A lower bound worked in full for HNC⁺, (3e, 3o)

The model geometry is linear, with these bond lengths in Å: C–N 1.14; N–H 1.03. H is the Coulomb Hamiltonian of 3 electrons in the 3 natural orbitals of a ²A₁ CASSCF/cc-pVTZ solution, with 5 inner orbitals (3 a₁, 1 b₁, 1 b₂) kept full.

Orbitals (C2v labels; main atomic weights):
1 (a₁): σ(N–H); N 2p 43%, H 1s 28%
2 (a₁): σ on C; C 2p 50%, C 2s 47%
3 (a₁): σ*(N–H); H 1s 62%, N 2s 14%

With E_pq = Σ_σ a†_pσ a_qσ, and leaving out the constant energy of the nuclei and inner orbitals, H = Σ h_pq E_pq + ½ Σ (pq|rs)(E_pq E_rs − δ_qr E_ps). The integrals below, rounded to whole millihartrees (mEh), define this finite model, whose lower bounds say nothing about the continuum. Those not related to them by permutation symmetry are zero.
h₁₁ = −2271, h₂₂ = −1556, h₃₃ = −1095, h₁₂ = −10, h₁₃ = −134, h₂₃ = 7
(11|11) = 786, (22|22) = 720, (33|33) = 831, (11|22) = 273, (11|33) = 769, (22|33) = 252
(12|12) = 6, (13|13) = 193, (23|23) = 3
(11|12) = 40, (11|13) = 82, (11|23) = −4, (12|13) = −1, (12|22) = −29, (12|23) = −1, (12|33) = 42, (13|22) = 47, (13|23) = 19, (13|33) = 32, (22|23) = 19, (23|33) = −10

Enclose its lowest doublet energy E by a trial state and a certificate short enough to check.

Energy bounds are rounded outwards (lower ones down, upper ones up), and floors on eigenvalues and the certificate's constant are rounded down. Gaps come from the printed energies.

The determinant Φ with occupations |210⟩ has E₀ = 2h₁₁ + h₂₂ + (11|11) + 2(11|22) − (12|12) = −4772. These orthogonal functions have its spin:
E₃₁²Φ/2, with coupling to Φ (13|13) = 193, lies −2h₁₁ + 2h₃₃ − (11|11) + (33|33) − 2(11|22) + 2(22|33) + (12|12) − (23|23) = 2358 above it
On Φ and these, H − E₀ has the lower triangle [0; 193, 2358]. The coefficients 1, −0.08 give E ≤ −4772 − 15.7888/1.0064 ≤ −4787.68. Full CI, which is numerically exact, gives E ≤ −4787.916, so the correlation energy E₀ − E is 15.916 mEh.

On 3 electrons, H is a sum over pairs of K = (h + h′)/2 + v, where h and h′ act on the pair's two electrons and v is their repulsion. A doublet has on average 1.5 singlet and 1.5 triplet pairs. Each costs at least K's lowest eigenvalue for its spin (the D condition). The normalized pair 11 has 2×(−2271)/2 + 786 = −1485.0, and 12 has (−2271 − 1556)/2 + 273 ± 6. Here are K's blocks, as rounded lower triangles, each with a floor on its eigenvalues that was proved by exact elimination.
Singlet 11, 12, 13, 22, 23, 33: [−1485.0; 49.5, −1634.5; 21.2, −1.5, −721.0; 6.0, −48.1, −1.4, −836.0; −1.4, −21.0, 56.0, 31.8, −1070.5; 193.0, 26.9, −49.5, 3.0, −9.2, −264.0] ≥ −1653.6
Triplet 12, 13, 23: [−1646.5; 0.5, −1107.0; 19.0, 18.0, −1076.5] ≥ −1647.2
So E ≥ −1.5×1653.6 − 1.5×1647.2 = −4951.2, a gap of 1026% of the correlation energy.

Holes give the Q condition. The full shell has the Fock elements F₁₁ = −2271 + 786 + 2×273 − 6 + 2×769 − 193 = 400, F₂₂ = −1556 + 720 + 2×273 − 6 + 2×252 − 3 = 205, F₃₃ = −1095 + 831 + 2×769 − 193 + 2×252 − 3 = 1582, F₁₂ = 66, F₁₃ = 75 and F₂₃ = 9, and the energy tr(h + F) = −2735. Its 3 holes have −F for h and the same repulsion, and form 1.5 singlet and 1.5 triplet pairs.
Singlet 11, 12, 13, 22, 23, 33: [386.0; 9.9, −23.5; 62.9, −9.5, −29.0; 6.0, −87.7, −1.4, 515.0; −1.4, 8.5, 28.0, 20.5, −638.5; 193.0, 26.9, −7.8, 3.0, −20.5, −751.0] ≥ −786.8
Triplet 12, 13, 23: [−35.5; −7.5, −415.0; −10.5, −10.0, −644.5] ≥ −645.2
So E ≥ −2735 − 1.5×786.8 − 1.5×645.2 = −4883.0, a gap of 597%.

Subtracting squares first does better. Let γ_pq = ⟨E_pq⟩ and Γ_pq,rs = Σ_στ ⟨a†_pσ a†_qτ a_sτ a_rσ⟩ = Γ_qp,sr = Γ_rs,pq in a real state, so that ⟨H⟩ = Σ h_pq γ_pq + ½ Σ (pr|qs) Γ_pq,rs. ‖B‖² is ⟨B†B⟩ summed over any spin components, P†_pq = a†_p↑a†_q↓ + a†_q↑a†_p↓ (one term if p = q), and σ_pq = a†_p σ a_q with Pauli's matrices.
s₁ = ‖P†₂₂ − 0.24P†₁₂‖² = 1.1152 − 0.0576γ₁₁ − 1.0576γ₂₂ + 0.48γ₁₂ + 0.0576Γ₁₂,₁₂ + 0.0576Γ₁₂,₂₁ + 0.5Γ₂₂,₂₂ − 0.48Γ₁₂,₂₂
s₂ = ‖P†₁₁ + 0.48P†₁₃ + 0.08P†₃₃‖² = 1.4672 − 1.2304γ₁₁ − 0.2368γ₃₃ − 1.0368γ₁₃ + 0.5Γ₁₁,₁₁ + 0.2304Γ₁₃,₁₃ + 0.2304Γ₁₃,₃₁ + 0.0032Γ₃₃,₃₃ + 0.96Γ₁₁,₁₃ + 0.08Γ₁₁,₃₃ + 0.0768Γ₁₃,₃₃
s₃ = ‖σ₃₃‖² = 3γ₃₃ − 3Γ₃₃,₃₃
s₄ = ‖P†₁₃ − 0.47P†₁₁ − 0.04P†₃₃‖² = 2.2225 − 1.2209γ₁₁ − 1.0016γ₃₃ + 1.02γ₁₃ + 0.11045Γ₁₁,₁₁ + Γ₁₃,₁₃ + Γ₁₃,₃₁ + 0.0008Γ₃₃,₃₃ − 0.94Γ₁₁,₁₃ + 0.0188Γ₁₁,₃₃ − 0.08Γ₁₃,₃₃

In ⟨H⟩ − 278.3s₁ − 177.9s₂ − 297.5s₃ − 104.1s₄, these coefficients change:
constant: −1.1152×278.3 − 1.4672×177.9 − 2.2225×104.1 ≥ −802.74
γ₁₁: −2271 + 0.0576×278.3 + 1.2304×177.9 + 1.2209×104.1 ≈ −1908.99
γ₂₂: −1556 + 1.0576×278.3 ≈ −1261.67
γ₃₃: −1095 + 0.2368×177.9 − 3×297.5 + 1.0016×104.1 ≈ −1841.11
γ₁₂: −20 − 0.48×278.3 ≈ −153.58
γ₁₃: −268 + 1.0368×177.9 − 1.02×104.1 ≈ −189.74
Γ₁₁,₁₁: 393 − 0.5×177.9 − 0.11045×104.1 ≈ 292.55
Γ₁₂,₁₂: 273 − 0.0576×278.3 ≈ 256.97
Γ₁₂,₂₁: 6 − 0.0576×278.3 ≈ −10.03
Γ₁₃,₁₃: 769 − 0.2304×177.9 − 104.1 ≈ 623.91
Γ₁₃,₃₁: 193 − 0.2304×177.9 − 104.1 ≈ 47.91
Γ₂₂,₂₂: 360 − 0.5×278.3 = 220.85
Γ₃₃,₃₃: 415.5 − 0.0032×177.9 + 3×297.5 − 0.0008×104.1 ≈ 1307.35
Γ₁₁,₁₃: 164 − 0.96×177.9 + 0.94×104.1 = 91.07
Γ₁₁,₃₃: 193 − 0.08×177.9 − 0.0188×104.1 ≈ 176.81
Γ₁₂,₂₂: −58 + 0.48×278.3 ≈ 75.58
Γ₁₃,₃₃: 64 − 0.0768×177.9 + 0.08×104.1 ≈ 58.67
Sharing each, unrounded, among its equal moments gives new integrals, and a new K.
Singlet 11, 12, 13, 22, 23, 33: [−1323.88; 2.27, −1338.39; −2.69, −1.50, −1203.22; 6.00, −0.85, −1.41, −819.97; −1.41, −1.43, 22.60, 31.82, −1296.39; 176.81, 26.87, −25.60, 3.00, −9.19, 773.59] ≥ −1338.78
Triplet 12, 13, 23: [−1318.33; 0.50, −1299.05; −0.57, −15.40, −1302.39] ≥ −1318.36
So E ≥ −802.74 − 1.5×1338.78 − 1.5×1318.36 = −4788.45, a gap of 3.4%, and with the short trial state −4788.45 ≤ E ≤ −4787.68.

What each square buys, with the weights optimized afresh each time:
square | E ≥ with those up to it | E ≥ with all but it
s₁ | −4814.8 | −4893.8
s₂ | −4802.1 | −4811.1
s₃ | −4790.4 | −4794.3
s₄ | −4788.5 | −4790.4

A semidefinite program over all squares of aa, a†a† and a†a (DQG) certifies −4787.928 (a gap of 0.075%, in 0.01 s). Adding T1 and T2′, the sums of two squares of cubic operators whose three-electron terms cancel, gives −4787.917 (exact but for rounding).